The Neumann gap of an octomino

· A B ·
C D E F
· G H ·

With ∂ψ/∂n = 0 on the boundary of these 8 unit squares, the continuum −∇² has λ₁ = 0. Bound λ₂. Where does the comparison with a graph lose?

Bounds are rounded outwards (lower ones down, upper ones up). Widths come from the printed bounds.

Let m be the mean of ψ on a square. Over adjacent pairs, Σ(m − m′)² ≤ ∫|∇ψ|², and the variance within the squares is at most ∫|∇ψ|²/π². Adding the variances between and within them gives 1/λ₂ ≤ 1/a + 1/π², where a is the gap of the squares' graph Laplacian.

Dropping BE and EH leaves a tree. Join every pair of squares by its path. By Cauchy–Schwarz, 8/a is at most the largest total length of the paths through one link.

link | smaller side | sizes | each side's summed distances to it | total length
AD | AB | 2, 6 | 1, 7 | 2×6 + 6×1 + 2×7 = 32
DE | EF | 2, 6 | 1, 7 | 2×6 + 6×1 + 2×7 = 32
DG | GH | 2, 6 | 1, 7 | 2×6 + 6×1 + 2×7 = 32
AB | B | 1, 7 | 0, 13 | 7 + 13 = 20
EF | F | 1, 7 | 0, 13 | 7 + 13 = 20
GH | H | 1, 7 | 0, 13 | 7 + 13 = 20
CD | C | 1, 7 | 0, 9 | 7 + 9 = 16

So a ≥ 1/4 and λ₂ ≥ 0.243. The full Laplacian has the diagonal (2, 2, 1, 4, 4, 1, 2, 2). With 0.707 taken off it, the pivots are 1.29, 0.520, 0.293, −2.04, 4.40, 0.066, 0.277, 0.075. Only D's is negative, so a > 0.707 and λ₂ ≥ 0.659. From above, try a bilinear ψ with these corner values:

  ·   5   0  −5   ·
 22  12   0 −12 −22
 22  12   0 −12 −22
  ·   5   0  −5   ·

Summed from A to H, ∫|∇ψ|² = (556 + 556 + 600 + 864 + 864 + 600 + 556 + 556)/6 = 2576/3, ∫ψ² = (916 + 916 + 10704 + 1728 + 1728 + 10704 + 916 + 916)/36 = 7132/9 and ∫ψ = 0. Without its mean, ψ gives λ₂ ≤ 1.09. On triangles of diameter h, Crouzeix–Raviart elements with Liu's correction, and conforming linear ones, give these lower and upper bounds:

h | edges | lower | upper | width/upper | time
1 | 55 | 0.77 | 1.08 | 29% | 8 ms
1/2 | 206 | 0.858 | 0.965 | 11% | 20 ms
1/4 | 796 | 0.889 | 0.929 | 4.3% | 20 ms
1/8 | 3128 | 0.901 | 0.916 | 1.6% | 0.1 s (also bounding λ₃ to λ₆)

Test each step on an accurate normalized trial state, of energy 0.9083 (uncertified). Its Σ(m − m′)² is 0.676, which is 74% of that energy. Its means carry 93.4% of the norm, and their Rayleigh quotient on the graph is 0.724, against a ≈ 0.708. The largest jumps in m are 0.42 at CD, 0.42 at EF, 0.41 at DE and 0.25 at AB.